Cluster expansion of a lattice gas on the Lieb lattice: how to share the energy among clusters

The infinite Lieb lattice consists of the integer points (x, y) with no odd coordinate (type A) or one (type B), with metric R² = x² + y². Each site has an occupation n = 0 or 1, and H = Σ V nᵢnⱼ + Σ W nᵢnⱼnₖ − Σ μ nᵢ, counting each pair once, with couplings labelled by symmetry class. W₁ acts on every image of the right triangle (0,0), (1,0), (0,1) (4/3 per site). W₂ acts on every image of the straight row (0,0), (1,0), (2,0) (2/3 per site).

class | R² | example | pairs per site
1 | 1 | (0,0) to (1,0), A–B | 4/3

Bound the ground-state energy per site, E₀, for (V₁, W₁, W₂, μ) = (−10, 5, 3, 6), (10, −5, 2, 21) and (12, −5, 3, 25).

With spatial averages θ = ⟨n⟩, P = ⟨nᵢnⱼ⟩ and T = ⟨nᵢnⱼnₖ⟩, the energy per site is E = (4/3)V₁P₁ + (4/3)W₁T₁ + (2/3)W₂T₂ − (1/3)μθ_A − (2/3)μθ_B. If a cluster's energy ε averages to E over its symmetry images, then E₀ ≥ min ε. Equal shares divide each coefficient by the number of such terms in the cluster. Optimized shares, from a linear program, move weight between terms that are congruent under the lattice's symmetries. Consistent marginals also allow differences of congruent products that are not in H, which average to zero too. Every bound is checked exactly on all states. The clusters need not be nested, and a site's letter also stands for its value.

sites | cluster | terms in θ_A, θ_B, P₁, T₁, T₂ | states up to symmetry
5 | a (0,0), b (1,0), c (2,0), d (0,1), e (2,1) | 2, 3, 4, 2, 1 | 20
8 | a (0,0), b (1,0), c (2,0), d (0,1), e (2,1), f (0,2), g (1,2), k (2,2) | 4, 4, 8, 4, 4 | 51
9 | a (0,−2), b (0,−1), c (−2,0), d (−1,0), e (0,0), f (1,0), g (2,0), k (0,1), l (0,2) | 5, 4, 8, 4, 4 | 110
10 | a (0,−1), b (−1,0), c (0,0), d (1,0), e (2,0), f (0,1), g (2,1), k (0,2), l (1,2), m (2,2) | 4, 6, 10, 7, 4 | 544

The 5-site cluster can be checked by hand. The table below lists its states up to symmetry, with their sums of the terms in θ_A, θ_B, P₁, T₁, T₂, and their energies.
For (−10, 5, 3, 6), equal shares for (θ_A, θ_B, P₁, T₁, T₂) are (−1, −4/3, −10/3, 10/3, 2), which gives ε₁ ≥ −34/3. Adding (1/3)(ad + ce) − (1/3)(ab + bc), which averages to 0, gives ε₁′ ≥ −32/3.
For (10, −5, 2, 21), equal shares are (−7/2, −14/3, 10/3, −10/3, 4/3), which gives ε₂ ≥ −85/6.
For (12, −5, 3, 25), equal shares are (−25/6, −50/9, 4, −10/3, 2), which gives ε₃ ≥ −50/3.

abcde | sums of its terms | 3ε₁ | 3ε₁′ | 6ε₂ | 18ε₃
00000 | 0, 0, 0, 0, 0 | 0 | 0 | 0 | 0
00001 | 0, 1, 0, 0, 0 | −4 | −4 | −28 | −100
00011 | 0, 2, 0, 0, 0 | −8 | −8 | −56 | −200
00100 | 1, 0, 0, 0, 0 | −3 | −3 | −21 | −75
00101 | 1, 1, 1, 0, 0 | −17 | −16 | −29 | −103
00110 | 1, 1, 0, 0, 0 | −7 | −7 | −49 | −175
00111 | 1, 2, 1, 0, 0 | −21 | −20 | −57 | −203
01000 | 0, 1, 0, 0, 0 | −4 | −4 | −28 | −100
01001 | 0, 2, 0, 0, 0 | −8 | −8 | −56 | −200
01011 | 0, 3, 0, 0, 0 | −12 | −12 | −84 | −300
01100 | 1, 1, 1, 0, 0 | −17 | −18 | −29 | −103
01101 | 1, 2, 2, 1, 0 | −21 | −21 | −57 | −191
01110 | 1, 2, 1, 0, 0 | −21 | −22 | −57 | −203
01111 | 1, 3, 2, 1, 0 | −25 | −25 | −85 | −291
10100 | 2, 0, 0, 0, 0 | −6 | −6 | −42 | −150
10101 | 2, 1, 1, 0, 0 | −20 | −19 | −50 | −178
10111 | 2, 2, 2, 0, 0 | −34 | −32 | −58 | −206
11100 | 2, 1, 2, 0, 1 | −24 | −26 | −22 | −70
11101 | 2, 2, 3, 1, 1 | −28 | −29 | −50 | −158
11111 | 2, 3, 4, 2, 1 | −32 | −32 | −78 | −246

For (−10, 5, 3, 6), take the full lattice. Its moments (θ_A, θ_B, P₁, T₁, T₂) are (1, 1, 1, 1, 1), so E₀ ≤ −32/3. The table gives a lowest state of each cluster under equal shares, and its lower bounds. Gaps, in brackets, are relative to the ordering energy (a uniformly random configuration’s energy minus this one’s), −21/4 + 32/3 = 65/12. Consistent marginals gain nothing over optimized shares on these clusters. An entry “same” repeats the bound to its left.

sites | lowest state | equal | optimized
5 | 10111 | −34/3 (12%) | −32/3
8 | 11111111 | −32/3 | same
9 | 111101111 | −184/15 (30%) | −32/3
10 | 1110111111 | −449/42 (0.44%) | −32/3

So E₀ = −32/3. On 5 sites equal shares pick 10111, which, averaged over the cluster's symmetries, gives ⟨ab⟩ = 0 but ⟨ad⟩ = 1, although these are congruent.

For (10, −5, 2, 21), take vacancies only where x + y ≡ 0 mod 4 (6-site √2×√2 cell). Its moments are (1/2, 1, 1/2, 1/2, 0), so E₀ ≤ −85/6. Gaps, in brackets, are relative to the ordering energy, −47/6 + 85/6 = 19/3. Consistent marginals gain nothing over optimized shares on these clusters.

sites | lowest state | equal | optimized
5 | 01111 | −85/6 | same
8 | 01111110 | −85/6 | same
9 | 010111010 | −77/5 (19%) | −85/6
10 | 1111011011 | −599/42 (1.5%) | −85/6

So E₀ = −85/6. On 9 sites equal shares pick 010111010, which gives ⟨e⟩ = 1 but ⟨a⟩ = 0.

For (12, −5, 3, 25), take vacancies on type A and particles on type B. Its moments are (0, 1, 0, 0, 0), so E₀ ≤ −50/3. Gaps, in brackets, are relative to the ordering energy, −109/12 + 50/3 = 91/12. Consistent marginals gain nothing over optimized shares on these clusters.

sites | lowest state | equal | optimized
5 | 01011 | −50/3 | same
8 | 01011010 | −50/3 | same
9 | 010111010 | −17 (4.4%) | −50/3
10 | 1101011010 | −50/3 | same

So E₀ = −50/3.

The linear programs for the two largest clusters took 0.05 s on 9 sites and 0.2 s on 10 sites.